At which order in the interaction does each density-matrix bound fail? Diborylacetylene (H₂BCCBH₂), (6e, 8o)

The model geometry is D2d, with these bond lengths in Å: B1–C1, B2–C2 1.49; C1–C2 1.24; B1–H1, B1–H2, B2–H3, B2–H4 1.20. Angles: B1–C1–C2 180°, C1–C2–B2 180°, H1–B1–C1 120°. Dihedral: H1–B1–B2–H3 90°. H is the Coulomb Hamiltonian of 6 electrons in the 8 active orbitals of a ¹A₁ CASSCF/cc-pVDZ solution, with 10 inner orbitals (8 a₁, 1 b₁, 1 b₂) kept full. The orbitals listed are the canonical Hartree–Fock orbitals of this H. This finite model is defined by its integrals in double precision, and its lower bounds say nothing about the continuum.

Orbitals (C2v labels; main atomic weights; outer means beyond the valence shells):
1 (a₁): σ(C1–C2); C 2p 68%, C 2s 30%
2 (b₁): π(C1–C2); C1 2p 57%, C2 2p 36%
3 (b₂): π(C1–C2); C2 2p 57%, C1 2p 36%
4 (b₁): π*(C1–C2); C2 2p 60%, C1 2p 28%
5 (b₂): π*(C1–C2); C1 2p 60%, C2 2p 28%
6 (b₁), 7 (b₂): partly outer
8 (a₁): σ*(C1–C2); C 2s 64%, C 2p 33%

The determinant Φ with occupations |22200000⟩ lies at −127.3691 hartree. E is H's lowest singlet eigenvalue, in millihartree (mEh) from there, and −E will be called the correlation energy. Now let F be Φ's Fock operator and H(λ) = F + λ(H − F), with integrals again in double precision. E(λ) is its lowest singlet eigenvalue minus ⟨Φ|H(λ)|Φ⟩. How do the lower bounds on E(λ)/λ² depend on λ?

Energy bounds are rounded outwards (lower ones down, upper ones up). The gaps and percentages that follow come from the printed numbers.

⟨H⟩ is linear in the one- and two-electron density matrices (the moments), so its minimum under conditions that every state obeys is a lower bound, here certified in interval arithmetic. The minimizing moments are called the optimum. With annihilators a, occupations n = a†a and their total N, ⟨B†B⟩ ≥ 0 for any linear combination B of monomials aa (D), a†a† (Q) or a†a (G). For aaa (T1) or a†aa (T2), the three-electron terms cancel in ⟨B†B + BB†⟩ ≥ 0. The moments are spin-invariant, and obey the sum rules ⟨X(N − 6)⟩ = ⟨XS_z⟩ = 0 for X = 1 or a†a.

The orbital energies are −888, −420, −420, 267, 267, 579, 579, 971 mEh. As λ → 0, E/λ² tends to the MP2 energy. In it, moving electrons i,j → a,b gives −c(x² + y² − xy)/Δ, with the repulsion integrals x = (i,a|j,b) and y = (i,b|j,a), the rise Δ in orbital energies, and c = 1, 2 or 4 orderings of the indices. The largest terms are:
2,3 → 4,5: (2,4|3,5) = −90 and (2,5|3,4) = −10, so −4×(90² + 10² − 90×10)/1374 = −21.3
1,2 → 4,8: (1,4|2,8) = −22 and (1,8|2,4) = −100, so −4×(22² + 100² − 22×100)/2546 = −13.0
1,3 → 5,8: (1,5|3,8) = 22 and (1,8|3,5) = 100, so −4×(22² + 100² − 22×100)/2546 = −13.0
2,2 → 4,4: (2,4|2,4) = 125, so −125²/1374 = −11.4
3,3 → 5,5: (3,5|3,5) = 125, so −125²/1374 = −11.4
1,1 → 8,8: (1,8|1,8) = 139, so −139²/3718 = −5.2
2,3 → 4,7: (2,4|3,7) = −43 and (2,7|3,4) = −6, so −4×(43² + 6² − 43×6)/1686 = −3.9
From unrounded integrals, all terms add up to −99.73 (uncertified).

Bounds on E/λ², from above by the numerically exact full-CI state Ψ, with each gap as a share of that correlation energy. Pauli caps each spin orbital at one electron, and – was not solved.
λ | weight of Φ | upper | D+Pauli | DQ | DG | DQG | DQG+T1 | DQG+T1+T2
1/32 | 0.99995 | −99.90 | −9725 (9635%) | −420 (320%) | −108.66 (8.8%) | −104.65 (4.8%) | −102.83 (2.9%) | –
1/16 | 0.99978 | −100.08 | −5159 (5055%) | −424 (324%) | −108.95 (8.9%) | −104.88 (4.8%) | −103.05 (3.0%) | –
1/8 | 0.9991 | −100.4748 | −2886 (2772%) | −432 (330%) | −109.56 (9.0%) | −105.40 (4.9%) | −103.54 (3.1%) | −100.4771 (0.0023%)
1/4 | 0.9964 | −101.3434 | −1771 (1648%) | −450 (344%) | −110.99 (9.5%) | −106.63 (5.2%) | −104.67 (3.3%) | −101.3575 (0.014%)
1/2 | 0.9846 | −103.5762 | −1250 (1107%) | −493 (376%) | −114.70 (11%) | −110.06 (6.3%) | −107.69 (4.0%) | −103.6673 (0.088%)
1 | 0.922 | −111.399 | −1008 (805%) | −598 (437%) | −126.90 (14%) | −122.46 (9.9%) | −118.21 (6.1%) | −112.029 (0.57%)
2 | 0.171 | −182.01 | −841 (362%) | −812 (346%) | −204.1 (12%) | −202.6 (11%) | −195.10 (7.2%) | −184.59 (1.4%)
−1/2 | 0.9866 | −97.6497 | −1967 (1914%) | −369 (278%) | −105.78 (8.3%) | −102.49 (5.0%) | −100.79 (3.2%) | −97.7020 (0.054%)
−1 | 0.948 | −96.277 | −1220 (1167%) | −337 (250%) | −105.44 (9.5%) | −102.74 (6.7%) | −101.09 (5.0%) | −96.572 (0.31%)
seconds at λ = 1 | – | – | 0.04 | 0.06 | 0.1 | 0.1 | 0.3 | 1.7

If a gap in E goes as λᵖ, then doubling λ multiplies the gap in E/λ² by 2ᵖ⁻².
conditions | λ | p
D+Pauli | 1/32 to 1/16 | 2 + log₂(5058.92/9625.1) = 1.1
DQ | 1/32 to 1/16 | 2 + log₂(323.92/320.1) = 2.0
DG | 1/32 to 1/16 | 2 + log₂(8.87/8.76) = 2.0
DQG | 1/32 to 1/16 | 2 + log₂(4.80/4.75) = 2.0
DQG+T1 | 1/32 to 1/16 | 2 + log₂(2.97/2.93) = 2.0
DQG+T1+T2 | 1/8 to 1/4 | 2 + log₂(0.0141/0.0023) = 4.6
To judge by these couplings: D+Pauli fails already at first order; DQ, DG, DQG and DQG+T1 get the second-order (MP2) term wrong; DQG+T1+T2 has an error that falls much faster than λ².

An eigenvalue is the least value of a condition's mean square over B with coefficients of norm 1. These are uncertified, like the moments below (– if above −10⁻⁵).
λ | 1/8 | 1/4 | 1/2 | 1 | 2 | −1/2 | −1
G at the DQ optimum | −0.022 | −0.090 | −0.35 | −1.1 | −2.0 | −0.20 | −0.50
T1 at the DQG optimum | −0.00003 | −0.00014 | −0.00081 | −0.0069 | −0.040 | −0.00036 | −0.0012
T2 at the DQG optimum | −0.00004 | −0.00020 | −0.0011 | −0.010 | −0.092 | −0.00047 | −0.0021

At λ = 1/4, the DQ optimum violates G, for example on orbitals 1 [σ(C1–C2)], 2 [π(C1–C2)], 4 [π*(C1–C2)] and 8 [σ*(C1–C2)]. Take B₁ = a†₄↑a₂↑, B₂ = a†₂↓a₄↓ and B₃ = a†₁↑a₈↑.
rounded mean of | Ψ | DQ
B₁†B₁ = n₂↑(1−n₄↑) = n₂↑ − n₂↑n₄↑ | 0.9984 | 0.9948
B₂†B₂ = (1−n₂↓)n₄↓ = n₄↓ − n₂↓n₄↓ | 0.0013 | 0.0043
B₃†B₃ = (1−n₁↑)n₈↑ = n₈↑ − n₁↑n₈↑ | 0.0004 | 0.0040
B₁†B₂ = a†₂↑a₄↑a†₂↓a₄↓ = a†₂↑a†₂↓a₄↓a₄↑ | −0.0237 | −0.0667
B₁†B₃ = a†₂↑a₄↑a†₁↑a₈↑ = −a†₁↑a†₂↑a₈↑a₄↑ | 0.0073 | 0.0611
B₂†B₃ = a†₄↓a₂↓a†₁↑a₈↑ = −a†₁↑a†₄↓a₈↑a₂↓ | −0.0005 | 0.0000
For B = B₁ + 6B₂ − 6B₃, the last column gives ⟨B†B⟩ = 0.9948 + 36×0.0043 + 36×0.0040 − 12×0.0667 − 12×0.0611 − 72×0.0000 = −0.2400, against 0.7236 in Ψ.

At λ = 1/4, the DQG optimum violates T1, for example on orbitals 2, 3 [π(C1–C2)], 4, 5 [π*(C1–C2)] and 6 [partly outer]. Take B₁ = a₆↓a₆↑a₄↑, B₂ = a₅↓a₃↑a₂↑ and B₃ = a₄↑a₂↓a₂↑, with {B₁†, B₂} = 0 (braces are anticommutators).
rounded mean of | Ψ | DQG
{B₁†, B₁} = n₄↑n₆↑n₆↓ + (1−n₄↑)(1−n₆↑)(1−n₆↓) = 1 − n₄↑ − n₆↑ − n₆↓ + n₄↑n₆↑ + n₄↑n₆↓ + n₆↑n₆↓ | 0.99827 | 0.99830
{B₂†, B₂} = n₂↑n₃↑n₅↓ + (1−n₂↑)(1−n₃↑)(1−n₅↓) | 0.00069 | 0.00077
{B₃†, B₃} = n₂↑n₂↓n₄↑ + (1−n₂↑)(1−n₂↓)(1−n₄↑) | 0.00015 | 0.00010
{B₁†, B₃} = [n₄↑ + (1−n₄↑)]a†₆↑a†₆↓a₂↓a₂↑ = a†₆↑a†₆↓a₂↓a₂↑ | −0.01061 | −0.01089
{B₂†, B₃} = [n₂↑ + (1−n₂↑)]a†₃↑a†₅↓a₄↑a₂↓ = a†₃↑a†₅↓a₄↑a₂↓ | −0.00008 | −0.00020
For B = B₁ + 15B₂ + 62B₃, the last column gives ⟨B†B + BB†⟩ = 0.99830 + 225×0.00077 + 3844×0.00010 − 124×0.01089 − 1860×0.00020 = −0.16641, against 0.26568 in Ψ.

At λ = 1/4, the DQG optimum violates T2, for example on orbitals 2 [π(C1–C2)] and 6 [partly outer]. For B = a†₆↓a₆↑a₂↑, {B†, B} = n₂↑n₆↑(1−n₆↓) + (1−n₂↑)(1−n₆↑)n₆↓ = n₆↓ + n₂↑n₆↑ − n₂↑n₆↓ − n₆↑n₆↓ has the mean 0.00001 in Ψ, but −0.00002 in that optimum.

At λ = 2, the DQ optimum violates G, for example on orbitals 1 [σ(C1–C2)], 2 [π(C1–C2)], 4 [π*(C1–C2)] and 8 [σ*(C1–C2)]. Take B₁ = a†₄↑a₈↑ and B₂ = a†₁↑a₂↑.
rounded mean of | Ψ | DQ
B₁†B₁ = (1−n₄↑)n₈↑ = n₈↑ − n₄↑n₈↑ | 0.066 | 0.354
B₂†B₂ = (1−n₁↑)n₂↑ = n₂↑ − n₁↑n₂↑ | 0.070 | 0.292
B₁†B₂ = a†₈↑a₄↑a†₁↑a₂↑ = a†₁↑a†₈↑a₄↑a₂↑ | −0.003 | 0.686
In the last column the cross term's size exceeds the Cauchy–Schwarz limit √(0.354×0.292) = 0.322. For B = B₁ − B₂, ⟨B†B⟩ = 0.354 + 0.292 − 2×0.686 = −0.726, against 0.142 in Ψ.

At λ = −1, the DG optimum violates Q, for example on orbitals 1 [σ(C1–C2)], 2 [π(C1–C2)], 4 [π*(C1–C2)] and 6 [partly outer]. Take B₁ = a†₆↑a†₆↓, B₂ = a†₄↑a†₄↓, B₃ = a†₂↑a†₂↓ and B₄ = a†₁↑a†₁↓.
rounded mean of | Ψ | DG
B₁†B₁ = (1−n₆↑)(1−n₆↓) = 1 − n₆↑ − n₆↓ + n₆↑n₆↓ | 0.9947 | 0.9943
B₂†B₂ = (1−n₄↑)(1−n₄↓) = 1 − n₄↑ − n₄↓ + n₄↑n₄↓ | 0.9692 | 0.9677
B₃†B₃ = (1−n₂↑)(1−n₂↓) = 1 − n₂↑ − n₂↓ + n₂↑n₂↓ | 0.0086 | 0.0101
B₄†B₄ = (1−n₁↑)(1−n₁↓) = 1 − n₁↑ − n₁↓ + n₁↑n₁↓ | 0.0019 | 0.0028
B₁†B₂ = a₆↓a₆↑a†₄↑a†₄↓ = a†₄↑a†₄↓a₆↓a₆↑ | 0.0029 | 0.0044
B₁†B₃ = a₆↓a₆↑a†₂↑a†₂↓ = a†₂↑a†₂↓a₆↓a₆↑ | 0.0331 | 0.0384
B₁†B₄ = a₆↓a₆↑a†₁↑a†₁↓ = a†₁↑a†₁↓a₆↓a₆↑ | 0.0138 | 0.0285
B₂†B₃ = a₄↓a₄↑a†₂↑a†₂↓ = a†₂↑a†₂↓a₄↓a₄↑ | 0.0816 | 0.0936
B₂†B₄ = a₄↓a₄↑a†₁↑a†₁↓ = a†₁↑a†₁↓a₄↓a₄↑ | 0.0087 | 0.0220
B₃†B₄ = a₂↓a₂↑a†₁↑a†₁↓ = a†₁↑a†₁↓a₂↓a₂↑ | 0.0015 | −0.0002
For B = B₁ + B₂ − 10B₃ − 8B₄, the last column gives ⟨B†B⟩ = 0.9943 + 0.9677 + 100×0.0101 + 64×0.0028 + 2×0.0044 − 20×0.0384 − 16×0.0285 − 20×0.0936 − 16×0.0220 − 160×0.0002 = −0.3200, against 0.5373 in Ψ.

The DQ gap is 31 times the DG gap with repulsion (λ = 1), and 26 times it with attraction (λ = −1).